Solvable potentials from below for a quadratic-plus-sextic potential in three dimensions

(a) A particle in three dimensions has H = −∇² + V with V = r⁶/4 − r²/2 (ħ²/2m = 1). E₀ < E₁ < … are its levels among radial states. Bound the first levels from below, each by its own solvable potential, and enclose the spacing E₁ − E₀.
(b) As in (a), with V = 2r⁶ − r²/2.
(c) As in (a), with V = 4r⁶ − r²/2.

Bounds are rounded outwards (lower ones down, upper ones up). Percentages and bounds on E₁ − E₀ come from the rounded numbers as printed.

(a) Here ∇²ψ = ψ″ + 2ψ′/r, with weight r².

By the min–max principle, V ≥ V₀ + C everywhere puts each level at least C above the matching level of V₀. The best V₀ can differ for each n.

Level n = 0. The harmonic potential V₀ = r² has levels eₙ = 4n + 3. Since
  V − V₀ + 71/50 = r⁶/4 − 3r²/2 + 71/50 = (r² − 7/5)²(r²/4 + 53/80) + (3/80)(r² − 9/5)² ≥ 0
min–max gives E₀ ≥ 3 − 71/50 = 79/50.

Level n = 1. The harmonic potential V₀ = 9r²/4 has levels eₙ = (3/2)(4n + 3). Since
  V − V₀ + 29/8 = r⁶/4 − 11r²/4 + 29/8 = (r² − 2)²(r²/4 + 7/8) + (1/8)(r² − 1)² ≥ 0
min–max gives E₁ ≥ 21/2 − 29/8 = 55/8.

Level n = 2. The harmonic potential V₀ = 4r² has levels eₙ = 2(4n + 3). Since
  V − V₀ + 59/8 = r⁶/4 − 9r²/2 + 59/8 = (r² − 5/2)²(r²/4 + 31/32) + (9/32)(r² − 13/6)² ≥ 0
min–max gives E₂ ≥ 22 − 59/8 = 117/8.

Upper bounds. The eigenvalues of H on any two-dimensional subspace, its Ritz values, lie above E₀ and E₁ in turn. Take φ = e^(−r²) and the orthogonal χ = (r² − 3/4)φ. Matrix elements are taken as (g, Hh) = ∫(g′h′ + Vgh). Averaging over the normalized φ², ⟨rⁿ⁺²⟩/⟨rⁿ⟩ = (n + 3)/4, so ⟨r²⟩ = 3/4, ⟨r⁴⟩ = 15/16, ⟨r⁶⟩ = 105/64, ⟨r⁸⟩ = 945/256 and ⟨r¹⁰⟩ = 10395/1024. Then
  (φ, Hφ) = ⟨r⁶/4 + 7r²/2⟩ = 105/256 + 21/8 = 777/256
  (φ, Hχ) = ⟨r⁸/4 − 3r⁶/16 + 7r⁴/2 − 53r²/8⟩ = 945/1024 − 315/1024 + 105/32 − 159/32 = −549/512
  (χ, Hχ) = ⟨r¹⁰/4 − 3r⁸/8 + 233r⁶/64 − 53r⁴/4 + 383r²/32⟩ = 10395/4096 − 2835/2048 + 24465/4096 − 795/64 + 1149/128 = 7539/2048
  ‖χ‖² = ⟨r⁴ − 3r²/2 + 9/16⟩ = 15/16 − 9/8 + 9/16 = 3/8
The Ritz values solve (E − 777/256)(E − 2513/256) = 100467/32768, so E₀ ≤ 1645/256 − √((217/64)² + 100467/32768) < 2.7 and E₁ ≤ 1645/256 + √((217/64)² + 100467/32768) < 10.3.

So 1.5 ≤ E₀ ≤ 2.7 and 6.8 ≤ E₁ ≤ 10.3, which gives 4.1 ≤ E₁ − E₀ ≤ 8.8. Numerically (not certified) the levels are 2.54, 9.80 and 19.77, so the lower bounds 1.5, 6.8 and 14.6 miss by 14%, 41% and 71% of the first spacing.

(b) Level n = 0. The harmonic potential V₀ = 4r² has levels eₙ = 2(4n + 3). Since
  V − V₀ + 8/3 = 2r⁶ − 9r²/2 + 8/3 = 2r²(r² − 1)² + 4(r² − 13/16)² + 5/192 ≥ 0
min–max gives E₀ ≥ 6 − 8/3 = 10/3.

Level n = 1. The harmonic potential V₀ = 9r² has levels eₙ = 3(4n + 3). Since
  V − V₀ + 8 = 2r⁶ − 19r²/2 + 8 = (r² − 5/4)²(2r² + 39/8) + (1/8)(r² − 7/4)² ≥ 0
min–max gives E₁ ≥ 21 − 8 = 13.

Level n = 2. The harmonic potential V₀ = 16r² has levels eₙ = 4(4n + 3). Since
  V − V₀ + 92/5 = 2r⁶ − 33r²/2 + 92/5 = 2r²(r² − 3/2)² + 6(r² − 7/4)² + 1/40 ≥ 0
min–max gives E₂ ≥ 44 − 92/5 = 128/5.

Upper bounds. Take φ = e^(−7r²/4) and the orthogonal χ = (r² − 3/7)φ. Averaging over the normalized φ², ⟨rⁿ⁺²⟩/⟨rⁿ⟩ = (n + 3)/7, so ⟨r²⟩ = 3/7, ⟨r⁴⟩ = 15/49, ⟨r⁶⟩ = 15/49, ⟨r⁸⟩ = 135/343 and ⟨r¹⁰⟩ = 1485/2401. Then
  (φ, Hφ) = ⟨2r⁶ + 47r²/4⟩ = 30/49 + 141/28 = 1107/196
  (φ, Hχ) = ⟨2r⁸ − 6r⁶/7 + 47r⁴/4 − 337r²/28⟩ = 270/343 − 90/343 + 705/196 − 1011/196 = −711/686
  (χ, Hχ) = ⟨2r¹⁰ − 12r⁸/7 + 2375r⁶/196 − 337r⁴/14 + 2383r²/196⟩ = 2970/2401 − 1620/2401 + 35625/9604 − 5055/686 + 7149/1372 = 10149/4802
  ‖χ‖² = ⟨r⁴ − 6r²/7 + 9/49⟩ = 15/49 − 18/49 + 9/49 = 6/49
The Ritz values solve (E − 1107/196)(E − 3383/196) = 168507/19208, so E₀ ≤ 2245/196 − √((569/98)² + 168507/19208) < 5.0 and E₁ ≤ 2245/196 + √((569/98)² + 168507/19208) < 18.0.

So 3.3 ≤ E₀ ≤ 5.0 and 13.0 ≤ E₁ ≤ 18.0, which gives 8.0 ≤ E₁ − E₀ ≤ 14.7. Numerically (not certified) the levels are 4.85, 17.31 and 34.28, so the lower bounds 3.3, 13.0 and 25.6 miss by 12%, 35% and 70% of the first spacing.

(c) Level n = 0. The harmonic potential V₀ = 4r² has levels eₙ = 2(4n + 3). Since
  V − V₀ + 15/8 = 4r⁶ − 9r²/2 + 15/8 = 4r²(r² − 5/8)² + 5(r² − 97/160)² + 191/5120 ≥ 0
min–max gives E₀ ≥ 6 − 15/8 = 33/8.

Level n = 1. The harmonic potential V₀ = 9r² has levels eₙ = 3(4n + 3). Since
  V − V₀ + 23/4 = 4r⁶ − 19r²/2 + 23/4 = 4r²(r² − 1)² + 8(r² − 27/32)² + 7/128 ≥ 0
min–max gives E₁ ≥ 21 − 23/4 = 61/4.

Level n = 2. The harmonic potential V₀ = 16r² has levels eₙ = 4(4n + 3). Since
  V − V₀ + 13 = 4r⁶ − 33r²/2 + 13 = 4r²(r² − 5/4)² + 10(r² − 91/80)² + 39/640 ≥ 0
min–max gives E₂ ≥ 44 − 13 = 31.

Upper bounds. Take φ = e^(−2r²) and the orthogonal χ = (r² − 3/8)φ. Averaging over the normalized φ², ⟨rⁿ⁺²⟩/⟨rⁿ⟩ = (n + 3)/8, so ⟨r²⟩ = 3/8, ⟨r⁴⟩ = 15/64, ⟨r⁶⟩ = 105/512, ⟨r⁸⟩ = 945/4096 and ⟨r¹⁰⟩ = 10395/32768. Then
  (φ, Hφ) = ⟨4r⁶ + 31r²/2⟩ = 105/128 + 93/16 = 849/128
  (φ, Hχ) = ⟨4r⁸ − 3r⁶/2 + 31r⁴/2 − 221r²/16⟩ = 945/1024 − 315/1024 + 465/128 − 663/128 = −477/512
  (χ, Hχ) = ⟨4r¹⁰ − 3r⁸ + 257r⁶/16 − 221r⁴/8 + 1559r²/128⟩ = 10395/8192 − 2835/4096 + 26985/8192 − 3315/512 + 4677/1024 = 8043/4096
  ‖χ‖² = ⟨r⁴ − 3r²/4 + 9/64⟩ = 15/64 − 9/32 + 9/64 = 3/32
The Ritz values solve (E − 849/128)(E − 2681/128) = 75843/8192, so E₀ ≤ 1765/128 − √((229/32)² + 75843/8192) < 6.1 and E₁ ≤ 1765/128 + √((229/32)² + 75843/8192) < 21.6.

So 4.1 ≤ E₀ ≤ 6.1 and 15.2 ≤ E₁ ≤ 21.6, which gives 9.1 ≤ E₁ − E₀ ≤ 17.5. Numerically (not certified) the levels are 5.88, 20.75 and 40.97, so the lower bounds 4.1, 15.2 and 31.0 miss by 12%, 37% and 67% of the first spacing.